Extended Bose–Hubbard model on the kagome lattice at filling 1/3

Each site of the infinite kagome lattice (corner-sharing triangles) holds any number of bosons, n = b†b. A site has 4 neighbours.
H = −Σ_⟨ij⟩ K_ij + 3 Σ_⟨ij⟩ n_i n_j + Σ u_i, with K_ij = b_i†b_j + h.c. and u = 20n(n − 1).
Bound e, the lowest energy per site at mean density ⟨n⟩ = 1/3.

Bounds and percentage ranges are rounded outwards (lower ends down, upper ends up). Gaps and other percentages come from the printed numbers.

Anderson's bound writes H as a sum of overlapping cluster Hamiltonians h, each at least its lowest level. A chemical potential handles the density: replacing u by v = u + 4n shifts e by 4/3. Each h conserves N = Σ n, so small N can be diagonalized (levels at or near the minimum are rounded down, to certified floors). For the tail of large N, h is bounded by a sum of one-site floors, since ±K_ij ≤ n_i + n_j, and n_i n_j ≥ 0.
A bond has h = −K₁₂ + 3n₁n₂ + ¼(v₁ + v₂). On |1, 1⟩, |2, 0⟩ (symmetrized) it is [5, −2; −2, 12]. For N = 0…2 the lowest levels are 0, −0.0001, 4.469. For whole n the floor is 5n² − 5n ≥ 0 on each end, so h ≥ 0 for all N. So e ≥ −4/3 + 2 × (−0.0001) ≥ −1.334.

For the star of bonds around a site, let h be 0.51u − 0.09n at the centre, plus the mean of 0.49u − 0.95n − 2K + 6n n_centre over its 4 neighbours. For N = 0…5 the lowest levels are 0, −1.166, −1.17, −1.169, −1.1745, 2.676. For whole n the floor is 10.2n² − 12.29n ≥ 4.1n − 6.19 on the centre and 2.45n² − 3.1875n ≥ 4.1n − 4.8375 on each of 4 tips, so h ≥ 4.1N − 25.54, which is at least −0.94 from N = 6 on. The stars add up to H with u replaced by u − 1.04n, so e ≥ 26/75 − 1.1745 ≥ −0.828.

Trial states bound e from above. The best Gutzwiller product of one-site states that was found has probabilities P(0), P(1), … ≈ 0.668, 0.331, 0.001, <0.001, … with |⟨b⟩| = 0.50. From its unrounded amplitudes, on-site energy 0.0534, neighbours' interaction 0.6667 and hopping −0.9989 give e ≤ −0.278. Products of clusters of 2 sites, holding 1/4 of the bonds, give −0.358. Those of 3 sites, holding 1/2 of the bonds, give −0.456.

In the table, a cluster's bonds first have equal weights within a class, each with its share of its ends. Then each u, n, K_ij and n_i n_j gets its own weight. The chemical potential is optimized for every entry. Sectors up to the listed N are certified one by one, on symmetric states, which hold the lowest level by Perron–Frobenius. A double star is a bond and every bond that touches it. A star's rim is the bonds among its tips. 'With all neighbours' adds every adjacent site, and all bonds among them. Gaps from the reweighted bounds to −0.456 are relative to T = 0.966, the size of the hopping energy in the cluster product.
clusters | sites | N ≤ | states in the largest sector | e ≥ (equal) | e ≥ (reweighted) | gap | seconds
bonds | 2 | 24 | 13 | −1.334 | −1.334 | 91% | 0.06
triangles | 3 | 4 | 4 | −1.334 | −1.334 | 91% | 0.02
stars | 5 | 6 | 27 | −0.994 | −0.822 | 38% | 0.06
stars with their rims | 5 | 6 | 43 | −0.955 | −0.810 | 37% | 0.09
double stars | 7 | 10 | 1508 | −0.858 | −0.763 | 32% | 0.9
bonds with all neighbours | 7 | 10 | 1508 | −0.884 | −0.759 | 31% | 0.9
triangles with all neighbours | 9 | 15 | 18232 | −0.931 | −0.730 | 28% | 9

Once averaged over the lattice's symmetries, a state has the same ⟨n⟩, ⟨u⟩ and ⟨K⟩ throughout each class, and reweighting exploits that. The optimum of the equally weighted triangles with all neighbours has these uncertified averages:
part | averages | its best share of the class's u or K
α: 3 sites of degree 4 | ⟨n⟩ = 0.33, ⟨u⟩ = 0.020 | 0.89
β: 6 sites of degree 2 | ⟨n⟩ = 0.33, ⟨u⟩ = 0.003 | 0.11
3 bonds α–α | ⟨K⟩ = 0.28 | 0.79
6 bonds α–β | ⟨K⟩ = 0.62 | 0.21
3 bonds β–β | ⟨K⟩ = 0.67 | <0.01
After reweighting, ⟨u⟩ = 0.023 to 0.028 on sites and ⟨K⟩ = 0.52 to 0.60 on bonds. Leaving the weights of n, of u or of the bonds unoptimized gives −0.738, −0.745 or −0.929. With all weights free, also making equivalent sites agree on every P(n) up to n = 4 adds nothing visible. Thus −0.730 ≤ e ≤ −0.456, and the Gutzwiller bound is too high by 18% to 47% of T.

With the hopping scaled by s, using reweighted bonds with all neighbours:
s | e ≥ | Gutzwiller e ≤ | its largest |⟨b⟩|
1/4 | −0.074 | 0.001 | 0
1/2 | −0.263 | 0.001 | 0
3/4 | −0.501 | −0.032 | 0.49
5/4 | −1.029 | −0.531 | 0.51
3/2 | −1.307 | −0.790 | 0.51
2 | −1.879 | −1.323 | 0.52
As e is concave in s, the true hopping energy at s = 1 is at least (−1.879 + 0.456)/1 = −1.423 and at most (−0.456 + 0.074)/0.75 < −0.509.